Carrying a lower bound's operators from one geometry to the next: 4 electrons in 5 orbitals of the molecule C[CH2][Na] with its C1–C2 bond stretched to 1.70 Å

The molecule C₂H₅Na (SMILES C[CH2][Na], with its heavy atoms numbered from the left), with its C1–C2 bond stretched from 1.53 to 1.70 Å. Bond lengths in Å: C2–Na 2.35. We keep 4 electrons in 5 atom-centred combinations of RHF/6-31G orbitals, and freeze the other 24. They are 1 = sp(C1→C2), 2 = sp(C2→C1), 3 = sp(C2→Na), 4 = s(Na), 5 = sp(Na).

Let a_p and b_p remove an up and a down electron from orbital p, and E_pq = a_p†a_q + b_p†b_q. Then H = Σ h_pq E_pq + ½ Σ (pq|rs) (E_pq E_rs − δ_qr E_ps) is defined by these rounded integrals, with h_pq = h_qp and (pq|rs) = (qp|rs) = (rs|pq). Any others are set to zero. That can drop small repulsion integrals, apart from their mean field, which we add to h. With that and the rounding, this H is only a model of the active space. Energies are in millihartree.
h11 = −1388, h22 = −1651, h33 = −1605, h44 = −753, h55 = −496, h12 = −318, h13 = −39, h14 = −37, h15 = 28, h23 = −116, h24 = −38, h25 = 22, h34 = −113, h35 = 66, h45 = 6
(11|11) = 738, (11|22) = 433, (11|33) = 312, (11|44) = 175, (11|55) = 116, (22|22) = 738, (22|33) = 550, (22|44) = 216, (22|55) = 135, (33|33) = 636, (33|44) = 244, (33|55) = 146, (44|44) = 232, (44|55) = 165, (55|55) = 197
(12|12) = 11, (13|13) = 4, (23|23) = 52, (24|24) = 3, (34|34) = 8, (35|35) = 2, (45|45) = 15
(11|12) = 5, (11|13) = −17, (11|15) = −7, (11|23) = 21, (11|24) = 17, (11|25) = −10, (11|34) = 4, (11|35) = −8, (11|45) = −14, (22|12) = 3, (22|13) = 2, (22|14) = 4, (22|15) = −6, (22|23) = 28, (22|24) = 21, (22|25) = −12, (22|34) = −4, (22|35) = −12, (22|45) = −24, (33|12) = −10, (33|13) = 12, (33|14) = 3, (33|15) = −4, (33|23) = 22, (33|24) = 9, (33|25) = −8, (33|34) = 9, (33|35) = −17, (33|45) = −25, (44|13) = 4, (44|23) = 3, (44|24) = −2, (44|34) = 15, (44|35) = −11, (55|13) = 2, (55|34) = 4, (55|35) = −3, (55|45) = 22
(12|23) = 4, (13|23) = −2, (14|23) = 2, (23|25) = −2, (23|34) = 2, (23|35) = −2, (23|45) = 2, (34|35) = −3, (34|45) = −2

E₀ is the lowest energy of this finite-basis H for 4 electrons with total spin 0. ⟨H⟩ is linear in the moments γ_pq = ⟨E_pq⟩ and Γ(pq|rs) = ⟨E_pq E_rs⟩ − δ_qr γ_ps, the spin-free one- and two-electron reduced density matrices (RDMs). As H is real, we can take the state to be real, with γ_pq = γ_qp and Γ(pq|rs) = Γ(rs|pq) = Γ(qp|sr). Minimizing ⟨H⟩ over all values of the moments that meet a chosen set of necessary conditions is a semidefinite program, and gives a lower bound (the variational 2-RDM method, or bootstrap).

Our operators are the excitations E_pq, the triplet excitations M_pq = √6 b_p†a_q, the singlet pairs S_pq = b_q a_p + b_p a_q, the triplet pairs T_pq = √6 a_q a_p, the hole pairs S† and T†, and c_p = √2 a_p and c†. The square roots only clear fractions. Averaging a state over all directions of its spin leaves γ and Γ unchanged, so we always do so, for trial states too. Then γ and Γ determine the averages of our operators' products. Normal ordering gives
⟨E_pq†E_rs⟩ = δ_pr γ_qs + Γ(qp|rs)
⟨M_pq†M_rs⟩ = 3δ_pr γ_qs − Γ(qp|rs) − 2Γ(qs|rp)
⟨S_pq†S_rs⟩ = Γ(pr|qs) + Γ(ps|qr)
For holes, add 2δ_pq w_rs + 2δ_rs w_pq − δ_ps w_rq − δ_rq w_ps to each Γ(pq|rs), where w = δ − γ.

The N-representability conditions that we impose are:
- Sum rules, two for the number of electrons and one for the total spin: Σ γ_pp = 4, Σ_r Γ(pq|rr) = 3γ_pq and Σ_r Γ(pr|rq) = 0.
- Box bounds: 0 ≤ γ_pp ≤ 2, 0 ≤ Γ(pp|qq) ≤ 4, and any other γ is within ±1 and Γ within ±2.
- ⟨A†A⟩ ≥ 0 for each single operator A above.
- The square O†O has ⟨O†O⟩ ≥ 0 for every real combination O of the operators in a chosen basis, so that their moment matrix ⟨A†B⟩ is positive semidefinite. It has a block for each type of operator, and the constant 1 counts as type E. Complete blocks give the P (S, T), Q (S†, T†) and G (E, M) conditions.

This H is small enough to diagonalize, so we do that first. To make a trial state, we take the main kets of the exact lowest state, and optimize and round their amplitudes. This trial state, which we don't normalize, gives an upper bound. In its kets, pq creates the singlet pair a_p†b_q† + a_q†b_p†, and pp creates a_p†b_p†.
ψ = 100|12 33⟩ + 93|11 33⟩ + 74|12 34⟩ + 68|22 33⟩ + 58|22 34⟩ + 56|11 34⟩ + 23|12 44⟩ + 22|22 44⟩ + 15|11 44⟩ + 8|12 35⟩ + 8|22 35⟩ − 7|14 33⟩ − 6|15 33⟩ + 5|11 35⟩ − 5|24 33⟩ − 5|25 33⟩ − 4|11 22⟩ + 4|14 23⟩ − 3|11 23⟩ − 3|15 34⟩ − 3|25 34⟩ − |11 24⟩ − |12 55⟩ − |22 55⟩ − |25 44⟩
Its energy is U ≈ −4181.579, and its correlation energy, counted from the determinant of its most occupied natural orbitals, is 34. The orbitals hold 1.04, 0.95, 1.46, 0.54 and 0.01 electrons. By the gap we mean U minus the lower bound, and by a gain or loss a rise or fall of the lower bound. We also solve with complete blocks beforehand, and use that bound and E₀ to judge our progress and decide when to stop.

We start from 15 operators, and add 26 by a quick search that, after each solve, takes the candidate with the highest estimated gain per operator. That gives this basis:
Complete blocks: S
Block E: E11, E13, E21, E22, E23, E33
Block M: M13, M14, M15, M23, M24, M25, M31, M34, M54, M55
Block T: T12, T14, T15
Block T†: all but T15†, T35† and T45†
The bound is then −4230.7.

At each step we look for single operators or small groups that would rule out the current minimizer, and shortlist them, mainly by cheap estimates that use ψ. We try each candidate by solving again, and keep the one that raises the bound most per operator. Those that we show or work through are picked afterwards: the winner, and a sample that favours large gains and violations. Choices are made before rounding, and ties or very near ties are broken arbitrarily. Gains, losses and computed bounds follow from the rounded gaps, so a very small gain or loss shows as zero. Moments, matrix entries, weights and other diagnostics are each rounded from unrounded values, so they can disagree in the last digits, or show as zero when small. Numbers are computed in floating point unless they are called proved. Proved bounds are rounded outwards, and the windows between them come from the printed numbers, as do percentages. By the minimizer we mean the optimal moments, taken near their analytic centre if they aren't unique.

In tables, O combines the new operators, and perhaps some already in the basis, so that its square has a negative average at the minimizer.

Steps 1 to 19, showing only what we keep:
step | gap | add | O | ⟨O†O⟩ | in ψ | gain
1 | 49.1 | E12 | E11 − 0.9 E13 − 0.8 E12 − 0.8 E23 | −0.27 | 0.13 | 9.9
2 | 39.2 | M33 | M15 − 0.6 M34 + 0.5 M33 + 0.3 M23 | −0.44 | 0.29 | 5.9
3 | 33.3 | M32 | M13 + 0.7 M23 − 0.7 M32 + 0.5 M24 | −0.54 | 0.62 | 5.0
4 | 28.25 | M35 | M35 − 0.4 M14 + 0.4 M32 | −0.62 | 0.26 | 5.06
5 | 23.19 | M21, M22 | M35 − 0.9 M21 + 0.7 M22 | −0.74 | 0.022 | 7.76
6 | 15.43 | E54 | E22 − 0.9 E11 + 0.7 E12 − 0.7 E21 − 0.5 E54 | −0.091 | 0.14 | 1.66
7 | 13.77 | M12 | M34 + 0.5 M12 + 0.3 M22 − 0.3 M33 | −0.076 | 0.025 | 1.18
8 | 12.59 | E44 | E22 − 0.9 E44 − 0.8 E33 + 0.7 E12 | −0.081 | 0.050 | 1.92
9 | 10.67 | M41 | M31 − 0.9 M13 − 0.7 M23 + 0.5 M41 | −0.28 | 0.22 | 1.30
10 | 9.37 | E34 | E44 − 0.9 E22 + 0.9 E34 − 0.5 E12 | −0.10 | 0.050 | 1.41
11 | 7.96 | T45 | T45 − 0.2 T14 | −0.027 | 0.020 | 0.59
12 | 7.37 | E43 | E34 − 0.8 E33 + 0.7 E44 − 0.3 E43 + 0.2 E12 | −0.014 | 0.012 | 0.51
13 | 6.86 | M11 | M11 − 0.9 M35 − 0.7 M12 + 0.5 M22 | −0.047 | 0.012 | 0.61
14 | 6.25 | E14 | E14 + 0.6 E23 | −0.017 | 0.023 | 0.38
15 | 5.87 | E32 | E11 − E33 − 0.9 E44 + 0.7 E22 + 0.3 E32 + 0.2 E21 | −0.012 | 0.021 | 0.39
16 | 5.48 | E41 | E32 + 0.5 E41 + 0.49 E23 + 0.45 E13 − 0.06 E44 | −0.0039 | 0.038 | 0.44
17 | 5.04 | E24 | E23 − 0.7 E24 + 0.6 E13 + 0.6 E32 + 0.3 E41 − 0.1 E22 | −0.013 | 0.025 | 0.38
18 | 4.66 | 1 | E11 + E22 + 0.4 E32 + 0.2 E41 − 2 | −0.0040 | 0.0037 | 0.38
19 | 4.28 | E31 | E32 − 0.6 E31 + 0.35 E23 + 0.3 E13 + 0.2 E41 | −0.0079 | 0.018 | 0.29

With 20 operators added, the gap is 3.99. We stop here, and accept this gap against the 1.649 that complete blocks would leave. We try removing each operator in turn, and drop M54, T12, T15, T14†, T23†, T24† and T34†, which add little. The gap is then 4.13.

The dual solution is a certificate: it writes ⟨H⟩ as the bound plus nonnegative terms, such as weighted squares. A term's slack is its value in ψ, so the slacks add up to the gap and show where the bound, or ψ, falls short. In a tight certificate, an operator's square can therefore have a large weight only if the operator nearly annihilates ψ. A certificate's split into squares isn't unique, so squares that we quote in different places can come from different splits.

The sum-of-squares certificate for the conditions that we chose, rounded to rational numbers and verified in exact arithmetic, proves E₀ ≥ −4185.72. These are some of its main squares:
weight | operator | slack
232 | E11 + 0.41 E21 − 0.34 E12 − 0.54 + … | 0.48
202 | E22 + 0.41 E12 − 0.34 E21 − 1.08 + … | 0.31
74 | S12 − 0.69 S22 − 0.58 S11 + 0.22 S25 + … | 0.41
44 | M22 + 0.71 M11 − 0.51 M21 + 0.23 M32 + … | 0.67
The operator E11 − E12 takes an electron from the antibonding combination of sp(C1→C2) and sp(C2→C1), φ1 − φ2 (where φ_p is orbital p), which holds only 0.03 electrons. So its square averages to only 0.081 in ψ, against 1.5 for E11 alone.
The operator E22 − E21 takes an electron from the antibonding combination of sp(C2→C1) and sp(C1→C2), φ2 − φ1, which holds only 0.03 electrons. So its square averages to only 0.10 in ψ, against 1.3 for E22 alone.
The operator S12 − S11 takes an electron from the antibonding combination of sp(C2→C1) and sp(C1→C2), φ2 − φ1, which holds only 0.03 electrons. So its square averages to only 0.040 in ψ, against 1.2 for S12 alone.

With the trial state, we have proved −4185.72 ≤ E₀ ≤ −4181.57, a window of 4.15, or 12% of ψ's correlation energy. Our earlier diagonalization gave E₀ ≈ −4181.81, so the lower bound is off by 3.91 and the upper by 0.24.

The next geometry: 4 electrons in 5 orbitals of the molecule C[CH2][Na] with its C1–C2 bond stretched to 2.00 Å. We number each geometry's orbitals to match the last as well as we can, by their names, integrals and mean-field density, and carry each operator over by those numbers. H now has these integrals:
h11 = −1268, h22 = −1543, h33 = −1568, h44 = −748, h55 = −491, h12 = −188, h13 = −33, h14 = −37, h15 = 27, h23 = −106, h24 = −39, h25 = 22, h34 = −124, h35 = 66, h45 = 2
(11|11) = 679, (11|22) = 369, (11|33) = 278, (11|44) = 168, (11|55) = 112, (22|22) = 673, (22|33) = 536, (22|44) = 217, (22|55) = 133, (33|33) = 644, (33|44) = 245, (33|55) = 145, (44|44) = 231, (44|55) = 163, (55|55) = 200
(12|12) = 10, (13|13) = 2, (23|23) = 52, (24|24) = 4, (34|34) = 8, (35|35) = 2, (45|45) = 14
(11|12) = −3, (11|13) = −9, (11|14) = 4, (11|15) = −7, (11|23) = 24, (11|24) = 18, (11|25) = −10, (11|34) = 5, (11|35) = −7, (11|45) = −13, (22|12) = −7, (22|13) = 2, (22|14) = 5, (22|15) = −6, (22|23) = 31, (22|24) = 20, (22|25) = −10, (22|35) = −13, (22|45) = −23, (33|12) = −16, (33|13) = 8, (33|14) = 3, (33|15) = −4, (33|23) = 17, (33|24) = 8, (33|25) = −7, (33|34) = 11, (33|35) = −18, (33|45) = −24, (44|13) = 3, (44|24) = −3, (44|34) = 15, (44|35) = −11, (55|24) = −2, (55|34) = 4, (55|35) = −3, (55|45) = 22
(12|23) = 4, (12|34) = 2, (13|23) = −3, (14|23) = 2, (23|24) = 3, (23|25) = −3, (23|35) = −2, (24|25) = −2, (34|35) = −3, (34|45) = −2

As before, we first diagonalize H, solve with complete blocks, and make a trial state:
ψ = 100|12 33⟩ + 91|11 33⟩ + 71|12 34⟩ + 56|22 33⟩ + 49|11 34⟩ + 47|22 34⟩ + 22|12 44⟩ + 18|22 44⟩ + 12|11 44⟩ + 8|12 35⟩ − 8|14 33⟩ − 8|15 33⟩ + 7|22 35⟩ − 6|11 22⟩ − 6|25 33⟩ + 5|14 23⟩ − 4|24 33⟩ − 3|11 23⟩ + 3|11 35⟩ − 3|15 34⟩ − 3|25 34⟩ + 2|15 23⟩ − |12 55⟩
Its energy is U ≈ −3818.554, and its correlation energy, counted from the determinant of its most occupied natural orbitals, is 42. The orbitals hold 1.08, 0.91, 1.49, 0.50 and 0.01 electrons, each rounded separately.

With the same 54 operators, the bound is −3825.50 and the gap is 6.95. This is what removing some of them would lose, for the last H and for this one:
operator | loss before | loss now
E11 | 6.55 | 11.08
E14 | 0.50 | 0.55
E33 | 12.08 | 25.6
S14 | 1.74 | 1.60
S15 | 2.24 | 2.73
S24 | 1.53 | 2.14
S35 | 1.99 | 2.49
S44 | 39.0 | 39.4
T13† | 0.10 | 0.03

Step 1. The gap is 6.95. We try 37 candidates, and show 9.
Slack in each block or other part of the certificate, leaving out any that rounds to zero: E 3.6, M 1.8, S 1.5, T† 0.1.
Terms with most slack, taking at most one from each block: the square of E32 + 0.9 E33 + 0.81 E22 − 1.91 + … with weight 31 has 1.5; the square of S12 − 0.98 S22 − 0.54 S11 − 0.29 S44 + … with weight 32 has 0.9; the square of M22 + 0.89 M11 − 0.4 M21 + 0.35 M32 + … with weight 20 has 0.9.
The off-diagonal moments that lower the minimizer's energy most, relative to ψ, are Γ(23|23) = −0.09 (−0.02 in ψ; coefficient 52 in ⟨H⟩, counting every term with this moment), γ35 = 0.044 (0.065 in ψ; coefficient 132 in ⟨H⟩), γ23 = 0.028 (0.016 in ψ; coefficient −212 in ⟨H⟩) and γ15 = −0.11 (−0.07 in ψ; coefficient 54 in ⟨H⟩).
add | O | ⟨O†O⟩ | in ψ | gain
E42 | E32 − 0.9 E31 + 0.8 E14 + 0.7 E42 + 0.6 E23 − 0.6 E41 | −0.045 | 0.039 | 0.73
M42 | M35 + 0.9 M32 + 0.6 M42 − 0.5 M23 − 0.45 M13 | −0.060 | 0.17 | 0.40
M43 | M25 − 0.5 M33 − 0.34 M43 − 0.2 M12 | −0.028 | 0.023 | 0.14
M53 | M34 + 0.6 M21 − 0.47 M22 − 0.4 M25 − 0.26 M33 − 0.03 M53 | −0.0025 | 0.012 | 0.09
M54 | M34 + 0.66 M21 − 0.52 M22 − 0.4 M25 − 0.26 M33 − 0.06 M54 | −0.0028 | 0.013 | 0.11
S22†, S33†, S34† | S33† + 0.3 S34† + 0.2 S22† | −0.052 | 0.024 | 0.95
T25 | T45 − 0.7 T25 | −0.033 | 0.0005 | 0.38
T14† | T12† + 0.4 T13† + 0.2 T14† + 0.1 T25† | −0.0076 | 0.020 | 0.07
T24† | T12† + 0.3 T13† − 0.1 T24† + 0.1 T25† | −0.0044 | 0.014 | 0.03
We keep E42, which moves an electron from sp(C2→C1) to s(Na). The operator E42 − 0.9 E41 takes an electron from the antibonding combination of sp(C2→C1) and sp(C1→C2), φ2 − 0.9φ1, which holds only 0.06 electrons. So its square averages to only 0.088 in ψ, against 0.69 for E42 alone. The new certificate has E42 in the square of E33 + 0.94 E32 + 0.44 E42 + 0.31 E44 − 2.09 + …, with weight 24, and its cross terms with E42 supply −37 of the coefficient −78 of γ24 in ⟨H⟩.

With 1 operator added, the gap is 6.22. We stop here, and accept this gap against the 2.669 that complete blocks would leave. We try removing each operator in turn, and drop T12†, T13† and T25†, which add little. The gap is then 6.23.

The sum-of-squares certificate for the conditions that we chose, rounded to rational numbers and verified in exact arithmetic, proves E₀ ≥ −3824.79. These are some of its main squares:
weight | operator | slack
186 | E11 − 0.37 E33 + 0.36 E21 − 0.49 + … | 1.0
149 | E22 + 0.36 E12 + 0.36 E32 − 1.32 + … | 0.6
43 | S12 − 0.78 S22 − 0.65 S11 + 0.31 S25 + … | 0.6
21 | M22 + 0.78 M11 − 0.49 M21 + 0.25 M32 + … | 0.7
To see why E11 and E33 go together, note that E11|12 33⟩ = 0.5 E33|12 33⟩. So this ket of ψ is annihilated by E11 − 0.5 E33. Its square averages to 0.49 in ψ, against 1.5 for E11 alone.

With the trial state, we have proved −3824.79 ≤ E₀ ≤ −3818.55, a window of 6.24, or 15% of ψ's correlation energy. Our earlier diagonalization gave E₀ ≈ −3818.94, so the lower bound is off by 5.85 and the upper by 0.39.

The next geometry: 4 electrons in 5 orbitals of the molecule C[CH2][Na] with its C1–C2 bond stretched to 3.20 Å. The orbitals are now 1 = sp(C1→C2), 2 = p(C2→C1), 3 = sp(C2→Na), 4 = sp(Na→C2), 5 = sp(Na). H now has these integrals:
h11 = −1015, h22 = −1325, h33 = −1482, h44 = −718, h55 = −487, h12 = −26, h13 = −5, h14 = −30, h15 = 32, h23 = −56, h24 = −17, h25 = 26, h34 = −137, h35 = 51, h45 = −25
(11|11) = 569, (11|22) = 223, (11|33) = 192, (11|44) = 151, (11|55) = 99, (22|22) = 575, (22|33) = 520, (22|44) = 220, (22|55) = 129, (33|33) = 660, (33|44) = 248, (33|55) = 140, (44|44) = 224, (44|55) = 157, (55|55) = 214
(12|12) = 6, (14|14) = 2, (23|23) = 59, (24|24) = 6, (34|34) = 8, (45|45) = 9
(11|12) = −8, (11|13) = 2, (11|14) = 6, (11|15) = −5, (11|23) = 16, (11|24) = 16, (11|25) = −11, (11|34) = 5, (11|35) = −4, (11|45) = −12, (22|12) = −19, (22|14) = 2, (22|15) = −9, (22|23) = 24, (22|24) = 9, (22|25) = −2, (22|34) = 9, (22|35) = −12, (22|45) = −11, (33|12) = −20, (33|13) = 2, (33|14) = −2, (33|15) = −6, (33|23) = 9, (33|34) = 17, (33|35) = −18, (33|45) = −8, (44|14) = −2, (44|15) = −2, (44|23) = −2, (44|24) = −5, (44|34) = 16, (44|35) = −9, (44|45) = 8, (55|14) = −2, (55|15) = 3, (55|23) = −2, (55|24) = −4, (55|25) = 4, (55|34) = 4, (55|35) = −2, (55|45) = 19
(12|14) = 2, (12|23) = 2, (13|23) = −4, (14|23) = 4, (14|24) = 3, (14|45) = −2, (23|24) = 7, (23|25) = −2, (23|45) = −3, (24|25) = −2, (24|34) = −2, (24|45) = −3, (34|35) = −2

As before, we first diagonalize H, solve with complete blocks, and make a trial state:
ψ = 50|12 33⟩ + 40|11 33⟩ + 36|12 34⟩ + 16|11 34⟩ − 13|15 33⟩ + 12|22 33⟩ + 11|12 44⟩ + 10|22 34⟩ + 8|12 35⟩ − 5|11 22⟩ + 5|14 23⟩ − 5|15 34⟩ + 4|22 44⟩ − 4|25 33⟩ + 3|11 44⟩ + 2|15 23⟩ + 2|22 35⟩ + 2|24 33⟩ − 2|25 34⟩ + |11 35⟩ + |12 45⟩ + |15 22⟩ − |15 44⟩ − |23 44⟩
Its energy is U ≈ −3271.916. The orbitals hold 1.13, 0.83, 1.52, 0.46 and 0.05 electrons, each rounded separately.

With the same 52 operators, the bound is −3290.29 and the gap is 18.37. This is what removing some of them would lose, for the last H and for this one:
operator | loss before | loss now
E24 | 0.83 | 2.94
M33 | 0.94 | 1.38
S11 | 1.11 | 1.03
S12 | 3.57 | 3.55
S14 | 1.47 | 0.36
T45 | 0.54 | 0.42

Step 1. The gap is 18.37. We try 29 candidates, and show 9.
Terms with most slack: the square of E11 − 0.95 E33 − 0.56 E22 + 0.69 + … with weight 108 has 5.5; the square of S22 + 0.49 S44 − 0.34 S12 + 0.2 S11 + … with weight 29 has 3.1; the square of M15 + 0.91 M31 + 0.61 M41 + 0.51 M34 + … with weight 5.6 has 1.2.
Off the diagonal, the energy is lowered most by Γ(23|23) = −0.19 (−0.03 in ψ; coefficient 59 in ⟨H⟩), γ15 = −0.22 (−0.16 in ψ; coefficient 64 in ⟨H⟩) and γ35 = 0.095 (0.128 in ψ; coefficient 102 in ⟨H⟩).
add | O | ⟨O†O⟩ | in ψ | gain
E15 | E15 + 0.7 E14 − 0.4 E13 + 0.3 E12 | −0.079 | 0.036 | 0.63
E35 | E35 − 0.6 E34 + 0.5 E11 − 0.5 E44 | −0.17 | 0.085 | 1.07
E52 | E34 − 0.95 E33 + 0.5 E11 − 0.27 E52 + 0.2 E32 + 0.2 E54 | −0.0095 | 0.074 | 0.48
E53 | E54 − 0.9 E11 + 0.7 E34 + 0.6 E44 − 0.5 E53 + 0.4 E12 | −0.14 | 0.10 | 0.98
M45 | M35 + 0.4 M45 + 0.1 M33 | −0.024 | 0.0076 | 0.43
S11†, S12† | S11† + 0.2 S12† | −0.056 | 0.020 | 0.40
S22†, S33†, S34† | S33† + 0.4 S22† + 0.3 S34† | −0.21 | 0.075 | 2.56
T34 | T34 + T45 | −0.29 | 0.024 | 0.61
T35 | T45 − 0.4 T35 | −0.052 | 0.0011 | 0.66
We keep E35, which moves an electron from sp(Na) to sp(C2→Na). Since E35 takes an electron from the nearly empty sp(Na), it nearly annihilates ψ, and its square averages to only 0.037 there. The new certificate has E35 in the square of E35 − 0.57 E44 − 0.56 E34 + 0.54 + …, with weight 7.8, and its cross terms with E35 supply −8.9 of the coefficient −18 of Γ(35|44) in ⟨H⟩.

Step 2. The gap is 17.30. We try 28 candidates, and show 8.
Slack by part: E 9.5, M 3.2, S 4.1, T 0.5.
(a) The minimizer has Γ(14|52) = 0.02 (−0.02 in ψ; coefficient 0 in ⟨H⟩) and γ25 = −0.23 (−0.17 in ψ; coefficient 52 in ⟨H⟩). For A = E25, B = E14, C = E24 and D = E22,
⟨A†A⟩ = γ55 + Γ(25|52) = 0.114
⟨A†B⟩ = Γ(14|52) = 0.025, ⟨B†B⟩ = γ44 + Γ(14|41) = 0.162
⟨A†C⟩ = γ45 + Γ(24|52) = 0.090, ⟨B†C⟩ = Γ(14|42) = −0.127, ⟨C†C⟩ = γ44 + Γ(24|42) = 0.30
⟨A†D⟩ = γ25 + Γ(22|25) = −0.247, ⟨B†D⟩ = Γ(14|22) = 0.061, ⟨C†D⟩ = γ24 + Γ(22|24) = −0.025, ⟨D†D⟩ = γ22 + Γ(22|22) = 0.88
So O = A − 0.6B − 0.5C + 0.3D has ⟨O†O⟩ = −0.032, against 0.033 in ψ.
Adding E25 gains 0.96.
(b) The minimizer has Γ(23|23) = −0.19 (−0.03 in ψ; coefficient 59 in ⟨H⟩) and Γ(33|33) = 1.03 (1.09 in ψ). For A = S33†, B = S22† and C = S34†,
⟨A†A⟩ = 4 − 4γ33 + 2Γ(33|33) = 0.08
⟨A†B⟩ = 2Γ(23|23) = −0.37, ⟨B†B⟩ = 4 − 4γ22 + 2Γ(22|22) = 0.87
⟨A†C⟩ = −2γ34 + 2Γ(33|34) = −0.23, ⟨B†C⟩ = 2Γ(23|24) = −0.22, ⟨C†C⟩ = 2 − γ33 − γ44 + Γ(33|44) + Γ(34|43) = 0.85
So O = A + 0.4B + 0.3C has ⟨O†O⟩ = −0.19, against 0.075 in ψ.
Adding S22†, S33† and S34† gains 2.24.
Gains from other candidates: E15 → 0.47; M43 → 0.43; T12 → 0.02; T23 → 0.19; T24 → 0.67; T35 → 0.70.
We keep E25, which moves an electron from sp(Na) to p(C2→C1). Since E25 takes an electron from the nearly empty sp(Na), it nearly annihilates ψ, and its square averages to only 0.057 there. The new certificate has E25 in the square of E11 − 0.6 E25 − 0.47 E22 − 0.46 + …, with weight 30, and its cross terms with E25 supply 33 of the coefficient 52 of γ25 in ⟨H⟩.

Step 3. The gap is 16.34. We try 27 candidates, and show 10.
add | O | ⟨O†O⟩ | in ψ | gain
E15 | E15 + 0.3 E12 − 0.2 E14 + 0.2 E22 − 0.2 E44 | −0.017 | 0.029 | 0.63
E51 | E33 − 0.93 E11 − 0.5 E34 − 0.2 E21 + 0.2 E51 + 0.18 E43 | −0.0065 | 0.075 | 0.74
M42 | M15 + 0.7 M35 − 0.4 M32 − 0.4 M42 − 0.2 M21 + 0.2 M23 | −0.045 | 0.13 | 0.31
M43 | M12 + 0.5 M55 + 0.4 M33 + 0.3 M21 + 0.25 M43 | −0.020 | 0.040 | 0.31
M45 | M12 − 0.6 M11 − 0.6 M34 − 0.6 M45 − 0.4 M22 − 0.1 M41 | −0.027 | 0.045 | 0.36
S22†, S33†, S34† | S33† + 0.4 S22† + 0.3 S34† | −0.19 | 0.075 | 2.16
T12 | T45 + 0.5 T12 | −0.040 | 0.020 | 0.06
T23 | T45 − 0.1 T23 | −0.026 | 0.0043 | 0.40
T24 | T45 − 0.2 T24 | −0.028 | 0.0017 | 0.62
T34 | T45 − 0.8 T34 | −0.024 | 0.026 | 0.13
We keep E51, which moves an electron from sp(C1→C2) to sp(Na).

Step 4. The gap is 15.60. We try 25 candidates, and show 12.
(a) The minimizer has Γ(33|55) = 0.13 (0.08 in ψ). For A = M35, B = M15, C = M23 and D = M42,
⟨A†A⟩ = 3γ55 − 2Γ(33|55) − Γ(35|53) = 0.0289
⟨A†B⟩ = −2Γ(13|55) − Γ(15|53) = −0.0138, ⟨B†B⟩ = 3γ55 − 2Γ(11|55) − Γ(15|51) = 0.084
⟨A†C⟩ = −3Γ(23|53) = −0.089, ⟨B†C⟩ = −2Γ(12|35) − Γ(15|32) = −0.277, ⟨C†C⟩ = 3γ33 − 2Γ(22|33) − Γ(23|32) = 2.86
⟨A†D⟩ = −Γ(24|35) − 2Γ(25|34) = 0.162, ⟨B†D⟩ = −2Γ(14|25) − Γ(15|24) = 0.047, ⟨C†D⟩ = −3Γ(23|24) = 0.32, ⟨D†D⟩ = 3γ22 − 2Γ(22|44) − Γ(24|42) = 1.79
So O = A + 0.5B + 0.1C − 0.1D has ⟨O†O⟩ = −0.0064, against 0.025 in ψ.
Adding M42 gains 0.29.
(b) The minimizer has Γ(23|23) = −0.19 (−0.03 in ψ; coefficient 59 in ⟨H⟩) and Γ(33|33) = 1.05 (1.09 in ψ). For A = S33†, B = S22† and C = S34†,
⟨A†A⟩ = 4 − 4γ33 + 2Γ(33|33) = 0.10
⟨A†B⟩ = 2Γ(23|23) = −0.37, ⟨B†B⟩ = 4 − 4γ22 + 2Γ(22|22) = 0.86
⟨A†C⟩ = −2γ34 + 2Γ(33|34) = −0.23, ⟨B†C⟩ = 2Γ(23|24) = −0.21, ⟨C†C⟩ = 2 − γ33 − γ44 + Γ(33|44) + Γ(34|43) = 0.85
So O = A + 0.4B + 0.3C has ⟨O†O⟩ = −0.17, against 0.075 in ψ.
Adding S22†, S33† and S34† gains 1.91.
Gains from other candidates: E15 → 0.58; E52 → 0.36; E53 → 0.26; M43 → 0.27; M51 → 0.09; M54 → 0.06; S12†, S22† and S33† → 0.77; T12 → 0.02; T23 → 0.28; T35 → 0.62.
We keep S22†, S33† and S34†. Note that S33†|12 44⟩ = −S34†|12 34⟩. These kets have amplitudes 11 and 36 in ψ, so they cancel in S33† + 0.31 S34†. Its square averages to 0.011 in ψ, against 0.092 for S33† alone. The new certificate has S34† in the square of S33† + 0.32 S22† + 0.28 S34†, with weight 25, and its cross terms with S34† supply 28 of the coefficient 34 of Γ(33|34) in ⟨H⟩.

With 6 operators added, the gap is 13.69. We stop here, and accept this gap against the 6.43 that complete blocks would leave. We try removing each operator in turn, and drop M13, M14, M33, M35, M55, T14 and T45, which add little. The gap is then 14.62.

The sum-of-squares certificate for the conditions that we chose, rounded to rational numbers and verified in exact arithmetic, proves E₀ ≥ −3286.54. These are some of its main squares:
weight | operator | slack
170 | E11 − 0.26 E12 − 0.22 E33 − 0.71 + … | 3.2
120 | E33 + 0.88 E22 − 0.44 E34 − 1.97 + … | 3.5
30 | E24 − 0.7 E23 − 0.33 E25 − 0.24 E13 + … | 0.6
26 | S44 − 0.66 S34 + 0.3 S33 + 0.13 S22 + … | 0.4

With the trial state, we have proved −3286.54 ≤ E₀ ≤ −3271.91, a window of 14.63. Our earlier diagonalization gave E₀ ≈ −3272.86, so the lower bound is off by 13.68 and the upper by 0.95.

Here is a summary, with the gap that each H has if we give it the final basis, or complete blocks:
C1–C2 in Å | gap at first | added | dropped | kept | gap then | with the final basis | with complete blocks
1.7 | 49.1 | 20 | 7 | 54 | 4.13 | 4.34 | 1.649
2 | 6.95 | 1 | 3 | 52 | 6.23 | 5.91 | 2.669
3.2 | 18.37 | 6 | 7 | 51 | 14.62 | 14.62 | 6.43